He₂³⁺ at a bond length of 2.5, lowest σu state: bounding the mean distance from a nucleus from both sides by a moment bootstrap

An electron moves around two fixed nuclei on the z axis: A, of charge 2, at z = −1.25, and B, of charge 2, at z = 1.25. Its distances are a from A and b from B. E is the lowest level with angular momentum 0 about the z axis that is odd in z. In atomic units, without the constant Coulomb energy between A and B,
  H = −∇²/2 + V, with V = −2/a − 2/b.
Take it as known from a trial state that E ≤ −2.70916. The trial state's other means are not bounds, however. The task is to bound the mean distance from a nucleus in the exact state, without a basis set.

The configurations are |a − b| ≤ 2.5 ≤ a + b. Let c = (a² + b² − 6.25)/(2ab), the cosine of the angle between the directions to A and B. Also z = (a² − b²)/5. The lowest state is unique and has no nodes beyond those that its symmetry forces, so it is χ times a function of a and b that is symmetric in a and b, where χ = z. As ∇²χ = 0, ∇²(χf) = χΔf, where Δf = ∇²f + 2∇χ·∇f/χ. Then
  |∇a|² = 1, |∇b|² = 1, ∇a·∇b = c, Δa = 5/(2az) + 4/a, Δb = 4/b − 5/(2bz).
The quantity to bound is the mean of O = a/2 + b/2. In the trial state, which comes from a large variational calculation, this mean is about 1.657 (computed).

Let ψ be the lowest state, ⟨X⟩ the mean of X with weight |ψ|², and g = ∇ ln(ψ/χ). For any function f, ⟨f(H − E)⟩ = 0, which after integrating by parts reads
  ⟨f|g|²/2 + f(V − E) − Δf/4⟩ = 0.
For any vector field Y, integrating by parts gives
  ⟨Y·g + div Y/2⟩ = 0,
where div includes the weight |χ|², so that div(h∇v) = ∇h·∇v + hΔv. Here Y and ∇f must stay bounded near the charges, have no jumps, and grow at most like a power, so that no boundary term is left. The bootstrap keeps a few of these identities, forgets that they come from a wave function, and allows any probability distribution of the configuration and of g that satisfies them. The bound is the most extreme mean of any allowed distribution. An identity that this distribution already satisfies can't improve it alone. One that it violates may not either, if other distributions tie with it. To prove a bound, add the identities with multipliers, so that f and Y become sums. Completing the square in g gives
  ⟨f(V − E) − Δf/4 + div Y/2 − |Y|²/(2f)⟩ ≤ 0, provided that f ≥ 0.
As f ≥ 0, this stays true with E raised to −2.70916. Call the function in these brackets U. Then if O + U ≥ C everywhere, ⟨O⟩ ≥ C, and if O − U ≤ C everywhere, ⟨O⟩ ≤ C. “Proved” means that this was verified rigorously for all configurations by Bernstein subdivision. Proved bounds are rounded outwards. Limits are for ε → 0⁺, and a vanishing probability can still add to a mean that is large there. The distributions are rounded, so they meet even the kept identities only to within about 3% of their terms.

Each round scans a list of 16 simple identities for single additions, taking each f with its matching Y. It also looks for groups, by adding all the identities up to some degree and, if they gain, dropping the least useful in turn. It sets aside additions that gain too little, are numerically doubtful, or would bring more than 6 new identities or 14 in all. Of the rest it keeps the one with the largest estimate of ln(old gap/new gap)/(n + 1), even if another has a better bound. Here n is the number of identities added, and the gap is to the trial state's mean of O. Any other additions shown are picked afterwards, and only if their bounds are worse and don't nearly tie. The tests on the distributions also come afterwards, and play no part in the choice.

First the lower bound. Start with (1) and (2):
  (1) f = 1: ⟨|g|²⟩/2 − 2⟨1/a⟩ − 2⟨1/b⟩ − E = 0.
  (2) Y = ∇a + ∇b: ⟨∇a·g⟩ + ⟨∇b·g⟩ + 5⟨1/(az)⟩/4 − 5⟨1/(bz)⟩/4 + 2⟨1/a⟩ + 2⟨1/b⟩ = 0.
With f = 0.02 and Y = 0.06∇a + 0.06∇b, ⟨O⟩ ≥ 1.32 is proved.

Round 1. Some of the candidate identities:
  (3) f = ab: ⟨ab|g|²⟩/2 + 5⟨a/(bz)⟩/8 − 5⟨b/(az)⟩/8 − ⟨a/b⟩ − ⟨b/a⟩ − 2⟨a⟩ − 2⟨b⟩ − ⟨c⟩/2 − E⟨ab⟩ = 0.
  (4) Y = ab∇a + ab∇b: ⟨ab∇a·g⟩ + ⟨ab∇b·g⟩ − 5⟨a/z⟩/4 + 5⟨b/z⟩/4 + ⟨a(5 + c)⟩/2 + ⟨b(5 + c)⟩/2 = 0.
  (5) f = a² + b²: ⟨(a² + b²)|g|²⟩/2 − 5 − 2⟨a²/b⟩ − 2⟨a⟩ − 2⟨b²/a⟩ − 2⟨b⟩ − E⟨a² + b²⟩ = 0.
  (6) Y = a²∇a + b²∇b: ⟨a²∇a·g⟩ + ⟨b²∇b·g⟩ + 5⟨a/z⟩/4 − 5⟨b/z⟩/4 + 3⟨a⟩ + 3⟨b⟩ = 0.
  (7) f = a + b: ⟨(a + b)|g|²⟩/2 − 5⟨1/(az)⟩/8 + 5⟨1/(bz)⟩/8 − ⟨1/a⟩ − ⟨1/b⟩ − 4 − 2⟨a/b⟩ − 2⟨b/a⟩ − E⟨a + b⟩ = 0.
  (8) Y = a∇b + b∇a: ⟨b∇a·g⟩ + ⟨a∇b·g⟩ − 5⟨a/(bz)⟩/4 + 5⟨b/(az)⟩/4 + 2⟨a/b⟩ + 2⟨b/a⟩ + ⟨c⟩ = 0.
  (9) Y = a∇a + b∇b: ⟨a∇a·g⟩ + ⟨b∇b·g⟩ + 5 = 0.
  (10) Y = a²∇b + b²∇a: ⟨b²∇a·g⟩ + ⟨a²∇b·g⟩ − 5⟨a²/(bz)⟩/4 + 5⟨b²/(az)⟩/4 + 2⟨a²/b⟩ + 2⟨b²/a⟩ + ⟨ac⟩ + ⟨bc⟩ = 0.
  (11) f = a³ + b³: ⟨(a³ + b³)|g|²⟩/2 − 15⟨a/z⟩/8 + 15⟨b/z⟩/8 − 9⟨a⟩/2 − 9⟨b⟩/2 − 2⟨a³/b⟩ − 2⟨a²⟩ − 2⟨b³/a⟩ − 2⟨b²⟩ − E⟨a³ + b³⟩ = 0.
  (12) Y = a³∇b + b³∇a: ⟨b³∇a·g⟩ + ⟨a³∇b·g⟩ − 5⟨a³/(bz)⟩/4 + 5⟨b³/(az)⟩/4 + 2⟨a³/b⟩ + 2⟨b³/a⟩ + 3⟨a²c⟩/2 + 3⟨b²c⟩/2 = 0.
  (13) Y = a³∇a + b³∇b: ⟨a³∇a·g⟩ + ⟨b³∇b·g⟩ + 5⟨a²/z⟩/4 − 5⟨b²/z⟩/4 + 7⟨a²⟩/2 + 7⟨b²⟩/2 = 0.
Adding identities to those kept so far would give (computed):
  (3) and (4): no gain (meaning under about 1% of what is left to gain)
  (7), (8) and (9): ⟨O⟩ ≥ 1.52
  (11), (12) and (13): ⟨O⟩ ≥ 1.49
  (5), (6) and (10): ⟨O⟩ ≥ 1.53
Keep (5), (6) and (10). Leaving one of them out would give, for example (computed):
  (5) and (6) alone: ⟨O⟩ ≥ 1.38
  (5) and (10) alone: ⟨O⟩ ≥ 1.49
With f = 0.73 and Y = (1.1 − 0.06a² + 0.06b²)∇a + (1.1 + 0.06a² − 0.06b²)∇b, ⟨O⟩ ≥ 1.526 is proved.

Round 2. Adding identities to those kept so far would give (computed):
  (8): ⟨O⟩ ≥ 1.554
  (7), (8) and (9): ⟨O⟩ ≥ 1.596
Keep (7), (8) and (9). Leaving one of them out would give, for example (computed):
  (7) and (8) alone: ⟨O⟩ ≥ 1.567
  (7) and (9) alone: ⟨O⟩ ≥ 1.583
With f = 1.276 − 0.3a − 0.3b + 0.0376a² + 0.0376b² and Y = (1.585 − 0.5a − 0.16b + 0.057a² + 0.03b²)∇a + (1.585 − 0.16a − 0.5b + 0.03a² + 0.057b²)∇b, ⟨O⟩ ≥ 1.594 is proved.
The allowed distribution with the smallest ⟨O⟩ is about this one (computed), which no wave function has:
  probability 0.62 at a = 2.67, b = 0.73 (on the side of B), with g = −1.02∇a − 1.91∇b
  probability 0.24 at a = 2.115, b = 0.385 (between A and B, on the side of B), with g = −1.04∇a − 1.71∇b
  probability 0.14 at a = 2.99, b = 0.49 (on the axis, on the side of B), with g = −0.915∇a − 1.98∇b
  probability 0.47ε at a = 2.5 + ε, b = ε (at B), with g = −0.908∇a − 1.8∇b
  probability 0.034ε² at a = 1/ε + 2.5, b = 1/ε (far away, on the axis, on the side of B), with g = −1.16∇a − 1.16∇b

Round 3. Some of the candidate identities, tested on this distribution with E = −2.70916:
  (14) f = a²b + ab²: ⟨(a²b + ab²)|g|²⟩/2 + 5⟨a²/(bz)⟩/8 + 5⟨a/z⟩/4 − 5⟨b²/(az)⟩/8 − 5⟨b/z⟩/4 − ⟨a²/b⟩ − 5⟨a⟩/2 − ⟨b²/a⟩ − 5⟨b⟩/2 − 2⟨a²⟩ − 4⟨ab⟩ − ⟨ac⟩ − 2⟨b²⟩ − ⟨bc⟩ − E⟨a²b + ab²⟩ = 0.
    Here the left side tends to +∞.
  (3) as above.
    Here the left side is 4.68 + 2.92 − 0.12 − 5.62 − 0.24 − 5.16 − 1.23 − 0.06 + 4.45 ≈ −0.38.
  (4) as above.
    Here the left side is −2.61 − 3.56 − 2.60 + 0.61 + 6.71 + 1.60 ≈ 0.15.
  (11) as above.
    Here the left side tends to +∞.
  (12) as above.
    Here the left side tends to −∞.
  (13) as above.
    Here the left side tends to −∞.
Adding identities to those kept so far would give (computed):
  (3) and (4): no gain
  (4): no gain
  (11), (12) and (13): ⟨O⟩ ≥ 1.608
  (3) and (14): ⟨O⟩ ≥ 1.628
Keep (3) and (14). Leaving one of them out would give, for example (computed):
  (14) alone: ⟨O⟩ ≥ 1.599
  (3) alone: no gain
With f = 1.089 + 0.26a + 0.26b − 0.0603a² − 0.35ab − 0.0603b² + 0.035a²b + 0.035ab² and Y = (2.78 − 0.9a + 0.05b + 0.093a² − 0.06b²)∇a + (2.78 + 0.05a − 0.9b − 0.06a² + 0.093b²)∇b, ⟨O⟩ ≥ 1.626 is proved.
The allowed distribution with the smallest ⟨O⟩ is about this one (computed), which no wave function has:
  probability 0.583 at a = 2.48, b = 0.75 (on the side of B), with g = −1.04∇a − 1.77∇b
  probability 0.17 at a = 2.82, b = 0.32 (on the axis, on the side of B), with g = −0.824∇a − 1.8∇b
  probability 0.14 at a = 2.315, b = 0.185 (between A and B, on the side of B), with g = −0.924∇a − 1.85∇b
  probability 0.076 at a = 3.8, b = 1.3 (on the axis, on the side of B), with g = −1.12∇a − 1.83∇b
  probability 0.02 at a = 2.25, b = 1.25 (on the side of B), with g = −1.24∇a − 1.68∇b
  probability 0.011 at a = 2.4, b = 0.9 (on the side of B), with g = −1.1∇a − 1.74∇b

Round 4. Some of the candidate identities, tested on this distribution with E = −2.70916:
  (12) as above.
    Here the left side is −0.9 − 41.5 − 35.9 + 0.2 + 73.4 + 0.3 + 3.2 + 0.3 ≈ −0.9.
  (4) as above.
    Here the left side is −2.93 − 3.77 − 2.63 + 0.67 + 6.84 + 1.72 ≈ −0.10.
Adding identities to those kept so far would give (computed):
  (12): ⟨O⟩ ≥ 1.6357
  (4): ⟨O⟩ ≥ 1.6293
Keep (12). With f = 1.5156 + 0.27a + 0.27b − 0.05868a² − 0.35ab − 0.05868b² + 0.034a²b + 0.034ab² and Y = (3.514 − a − 0.19b + 0.09a² + 0.141b² − 0.03b³)∇a + (3.514 − 0.19a − b + 0.141a² + 0.09b² − 0.03a³)∇b, ⟨O⟩ ≥ 1.635 is proved.

Now the upper bound. Start with (1) and (2).
No bound is found with these alone, so the search first adds (7) and (8).
With f = −0.2 + 0.253a + 0.253b and Y = (0.3 + 0.3b)∇a + (0.3 + 0.3a)∇b, ⟨O⟩ ≤ 1.741 is proved.
The allowed distribution with the largest ⟨O⟩ is about this one (computed), which no wave function has:
  probability 0.55 at a = 2.41, b = 0.34 (on the side of B), with g = −0.811∇a − 2.06∇b
  probability 0.45 at a = 3.43, b = 0.93 (on the axis, on the side of B), with g = −0.641∇a − 1.47∇b

Round 1. Some of the candidate identities, tested on this distribution with E = −2.70916:
  (9) as above.
    Here the left side is −3.79 − 1.24 + 5.00 ≈ −0.03.
  (3) as above.
    Here the left side is 4.15 + 2.62 − 0.08 − 5.56 − 0.20 − 5.74 − 1.21 − 0.17 + 5.11 ≈ −1.08.
  (4) as above.
    Here the left side is −3.21 − 3.89 − 2.34 + 0.45 + 7.81 + 1.70 ≈ 0.52.
  (5) as above.
    Here the left side is 19.6 − 5.0 − 30.2 − 5.7 − 0.3 − 1.2 + 24.2 ≈ 1.4.
  (6) as above.
    Here the left side is −12.5 − 0.9 + 2.3 − 0.4 + 8.6 + 1.8 ≈ −1.1.
  (10) as above.
    Here the left side is −0.8 − 17.2 − 13.6 + 0.09 + 30.2 + 0.3 + 1.3 + 0.4 ≈ 0.7.
Adding identities to those kept so far would give (computed):
  (9): ⟨O⟩ ≤ 1.733
  (3) and (4): no gain
  (5), (6) and (10): ⟨O⟩ ≤ 1.677
Keep (5), (6) and (10). Leaving one of them out would give, for example (computed):
  (5) and (6) alone: ⟨O⟩ ≤ 1.711
  (5) and (10) alone: ⟨O⟩ ≤ 1.698
With f = −0.0578 + 0.166a + 0.166b + 0.052a² + 0.052b² and Y = (0.41 + 0.19b + 0.03a² + 0.09b²)∇a + (0.41 + 0.19a + 0.09a² + 0.03b²)∇b, ⟨O⟩ ≤ 1.6775 is proved.
The allowed distribution with the largest ⟨O⟩ is about this one (computed), which no wave function has:
  probability 0.76 at a = 2.42, b = 0.57 (on the side of B), with g = −0.952∇a − 1.85∇b
  probability 0.24 at a = 3.5, b = 1 (on the axis, on the side of B), with g = −0.767∇a − 1.6∇b
  probability 0.53ε at a = 2.5 + ε, b = ε (at B), with g = −0.876∇a − 2.12∇b

Round 2. Some of the candidate identities, tested on this distribution with E = −2.70916:
  (11) as above.
    Here the left side is 52.6 − 3.8 + 0.9 − 12.1 − 3.0 − 74.9 − 14.8 − 0.3 − 1.0 + 58.1 ≈ 1.7.
  (12) as above.
    Here the left side is −0.7 − 44.0 − 35.3 + 0.1 + 74.9 + 0.3 + 4.2 + 0.4 ≈ −0.1.
  (13) as above.
    Here the left side is −34.1 − 0.8 + 6.7 − 0.4 + 25.9 + 1.7 ≈ −1.0.
  (14) as above.
    Here the left side is 17.2 + 6.9 + 2.5 − 0.08 − 0.6 − 14.1 − 6.7 − 0.2 − 1.7 − 14.8 − 7.6 − 0.8 − 1.0 − 0.2 + 18.7 ≈ −2.5.
  (15) Y = a²b∇b + ab²∇a: ⟨ab²∇a·g⟩ + ⟨a²b∇b·g⟩ − 5⟨a²/z⟩/4 + 5⟨b²/z⟩/4 + 5⟨a²⟩/2 + 5⟨b²⟩/2 + 2⟨abc⟩ = 0.
    Here the left side is −2.5 − 11.6 − 6.7 + 0.4 + 18.5 + 1.2 + 1.6 ≈ 0.9.
  (16) Y = a²b∇a + ab²∇b: ⟨a²b∇a·g⟩ + ⟨ab²∇b·g⟩ + 6⟨ab⟩ + ⟨a²c⟩/2 + ⟨b²c⟩/2 = 0.
    Here the left side is −9.3 − 3.1 + 11.3 + 1.4 + 0.1 ≈ 0.4.
  (4) as above.
    Here the left side is −2.94 − 3.90 − 2.54 + 0.62 + 7.10 + 1.80 ≈ 0.14.
  (9) as above.
    Here the left side is −3.65 − 1.36 + 5.00 ≈ −0.01.
  (3) as above.
    Here the left side is 4.58 + 2.72 − 0.12 − 5.39 − 0.25 − 5.36 − 1.35 − 0.11 + 5.12 ≈ −0.16.
Adding identities to those kept so far would give (computed):
  (11), (12) and (13): ⟨O⟩ ≤ 1.6678
  (14), (15) and (16): ⟨O⟩ ≤ 1.6690
  (4): ⟨O⟩ ≤ 1.6738
  (9): ⟨O⟩ ≤ 1.6754
  (3) and (4): ⟨O⟩ ≤ 1.6736
Keep (11), (12) and (13). Leaving one of them out would give, for example (computed):
  (11) and (12) alone: ⟨O⟩ ≤ 1.6684
  (11) and (13) alone: ⟨O⟩ ≤ 1.6683
With f = −0.1913 + 0.163a + 0.163b + 0.057a² + 0.057b² + 0.003a³ + 0.003b³ and Y = (0.183 + 0.21b + 0.081a² + 0.073b² − 0.007a³ + 0.01b³)∇a + (0.183 + 0.21a + 0.073a² + 0.081b² + 0.01a³ − 0.007b³)∇b, ⟨O⟩ ≤ 1.6682 is proved.
The allowed distribution with the largest ⟨O⟩ is about this one (computed), which no wave function has:
  probability 0.644 at a = 2.38, b = 0.5 (on the side of B), with g = −1.02∇a − 1.91∇b
  probability 0.17 at a = 3.4, b = 0.9 (on the axis, on the side of B), with g = −0.824∇a − 1.64∇b
  probability 0.14 at a = 3, b = 1.5 (on the side of B), with g = −0.97∇a − 1.49∇b
  probability 0.046 at a = 2.58, b = 0.08 (on the axis, on the side of B), with g = −0.919∇a − 2.05∇b

Round 3. Some of the candidate identities, tested on this distribution with E = −2.70916:
  (9) as above.
    Here the left side is −3.68 − 1.38 + 5.00 ≈ −0.06.
  (3) as above.
    Here the left side is 4.71 + 2.78 − 0.12 − 5.47 − 0.25 − 5.30 − 1.38 − 0.10 + 5.22 ≈ 0.09.
  (4) as above.
    Here the left side is −3.02 − 3.94 − 2.61 + 0.66 + 6.98 + 1.84 ≈ −0.09.
Adding identities to those kept so far would give (computed):
  (3), (4) and (9): ⟨O⟩ ≤ 1.6634
  (4): ⟨O⟩ ≤ 1.6660
  (9): ⟨O⟩ ≤ 1.6658
Keep (3), (4) and (9). Leaving one of them out would give, for example (computed):
  (3) and (9) alone: ⟨O⟩ ≤ 1.6643
  (4) and (9) alone: ⟨O⟩ ≤ 1.6647
With f = 0.116 − 0.14245a − 0.14245b + 0.082a² + 0.09ab + 0.082b² + 0.0055a³ + 0.0055b³ and Y = (0.2705 − 0.3a − 0.235b + 0.175a² + 0.09ab + 0.147b² − 0.016a³ + 0.01b³)∇a + (0.2705 − 0.235a − 0.3b + 0.147a² + 0.09ab + 0.175b² + 0.01a³ − 0.016b³)∇b, ⟨O⟩ ≤ 1.6637 is proved.
The allowed distribution with the largest ⟨O⟩ is about this one (computed), which no wave function has:
  probability 0.456 at a = 2.47, b = 0.4 (on the side of B), with g = −0.955∇a − 1.87∇b
  probability 0.26 at a = 3.23, b = 0.83 (on the side of B), with g = −0.843∇a − 1.69∇b
  probability 0.22 at a = 2.12, b = 0.84 (on the side of B), with g = −1.01∇a − 1.64∇b
  probability 0.055 at a = 3.2, b = 2.1 (on the side of B), with g = −1.02∇a − 1.39∇b
  probability 0.009 at a = 2.475, b = 0.025 (between A and B, on the side of B), with g = −1.02∇a − 2.1∇b

Round 4. Some of the candidate identities, tested on this distribution with E = −2.70916:
  (16) as above.
    Here the left side is −9.1 − 3.8 + 11.5 + 1.2 + 0.1 ≈ −0.1.
  (15) as above.
    Here the left side is −3.2 − 11.1 − 7.0 + 0.7 + 17.8 + 1.6 + 1.5 ≈ 0.3.
Adding identities to those kept so far would give (computed):
  (16): ⟨O⟩ ≤ 1.6632
  (15): ⟨O⟩ ≤ 1.6619
Keep (15). With f = 0.05676 − 0.1222a − 0.1222b + 0.0701a² + 0.098ab + 0.0701b² + 0.0068a³ + 0.0068b³ and Y = (0.098 − 0.2a − 0.138b + 0.147a² + 0.06ab + 0.104b² − 0.013a³ + 0.009ab² + 0.016b³)∇a + (0.098 − 0.138a − 0.2b + 0.104a² + 0.06ab + 0.147b² + 0.016a³ + 0.009a²b − 0.013b³)∇b, ⟨O⟩ ≤ 1.6621 is proved.

Together, 1.635 ≤ ⟨O⟩ ≤ 1.6621.